Stretching zero-point energy of XeH₂

Consider the 2 bonds of XeH₂, leaving out all other motion: 1 and 2 are Xe–H (1.888 Å, a = 1.3 Å⁻¹). With Δrᵢ a bond's extension and aᵢ its Morse parameter, let xᵢ = aᵢΔrᵢ ∈ ℝ, pᵢ = −i∂/∂xᵢ and yᵢ = 1 − exp(−xᵢ). Wilson's kinetic matrix and B3LYP/def2-TZVPP force constants, rounded and without couplings under 0.4%, give symmetric matrices g and f. In cm⁻¹, H = p·gp + y·fy, with

p·gp = 28.5(p₁² + p₂²) − 0.43p₁p₂,
y·fy = 16600(y₁² + y₂²) + 5800y₁y₂.

Bound its lowest eigenvalue E. All claims are about this model, not about experiment.

Bounds, including any figure marked "at least" or "at most", are rounded outwards (lower ones down, upper ones up); within lower bounds, ε and d·η/2 are rounded up, and the bonds' energies down, while the full N is shrunk slightly. The percentages below come from the printed numbers.

Uncoupled, each bond would be a Morse oscillator with energy √(gᵢᵢfᵢᵢ) − gᵢᵢ/4, in all 2·680.698 = 1361.396. Since |2gᵢⱼpᵢpⱼ| ≤ ε(gᵢᵢpᵢ² + gⱼⱼpⱼ²) for ε = |gᵢⱼ|/√(gᵢᵢgⱼⱼ), and likewise for f, paying for the cross terms leaves the shares (0.992, 0.992) of the gᵢᵢ and (0.825, 0.825) of the fᵢᵢ. So E ≥ 2·615.17 = 1230.34, and with one quantum in bond 1 the next level is at least 2418.28.

Completing a square with any vector field F(x) gives p·gp ≥ div F − F·g⁻¹F. Take F = N(y − η) for a matrix N with diagonal d, so that div F = Σdᵢ(1 − yᵢ), and put η = f⁻¹d/2. What remains is a quadratic form, and

E ≥ tr N − d·η/2 whenever f − Nᵀg⁻¹N ⪰ 0.

For N = diag(627.2, 627.2) that matrix has the pivots 2800, 1.09, and E ≥ 1254.4 − 10.09. The choice N = √(gf) makes the matrix vanish. Its trace is half the sum of the harmonic frequencies 1254.4, 1485.3, which before their rounding is at least 1369.881. It has d = (684.94, 684.94) and η = (0.0176, 0.0176), whose unrounded values give d·η/2 ≤ 12.030. A rounded version that passes the test exactly is N = [684.93, 57.73; 57.73, 684.93], which gives 1357.831.

From above, take the product of exp(−bᵢ(1 − mᵢ)xᵢ + bᵢyᵢ), with b = (24.13, 24.13) and means ⟨y⟩ = m = (0.0176, 0.0176). Its energy is 675.60 (kinetic) + 675.83 (variances) + 12.08 (m·fm). Ritz's method multiplies it by polynomials in y. Each distance below is to the best opposite bound, 1357.897220 or 1357.897315, relative to the anharmonic correction 12.030.

method | bound | distance | time
N diagonal | ≥ 1244.31 | 944% | 20 ms
N full (4 entries) | ≥ 1357.851 | 0.38% | 1 ms
degree 0 (1 function) | ≤ 1363.6 | 47% | 10 ms
degree 2 (6 functions) | ≤ 1358.02 | 1.0% | 10 ms
degree 4 (15 functions) | ≤ 1357.8989 | 0.014% | 10 ms
degree 6 (28 functions) | ≤ 1357.897315 | 0.00079% | 10 ms

Temple's inequality, with the variance 0.09875 at degree 6 and the next level's bound 2418.28, gives E ≥ 1357.897220. That beats the full N. So 1357.897220 ≤ E ≤ 1357.897315 for XeH₂, and the uncoupled value is too high by at least 3.4.

Relative to the diagonal, bonds 1 and 2 are coupled by −0.008 in g and 0.175 in f, and their y's have correlation −0.091 in the Ritz state. Ignoring it costs at most 120 from below (N diagonal) and at most 5.8 from above (a product).

For other masses, recalculate the full N, and the Ritz value at degree 6 with b and m adapted to the new g. A deuteron on bond 1 makes g₁₁ = 14.38 and 1162.288 ≤ E ≤ 1162.321.

Gaps and ratios use the printed bounds unless stated. Intermediate decimals and uncertified values are each rounded from full precision. The final lower bound is from Temple's inequality. The rounded N that is printed proves less.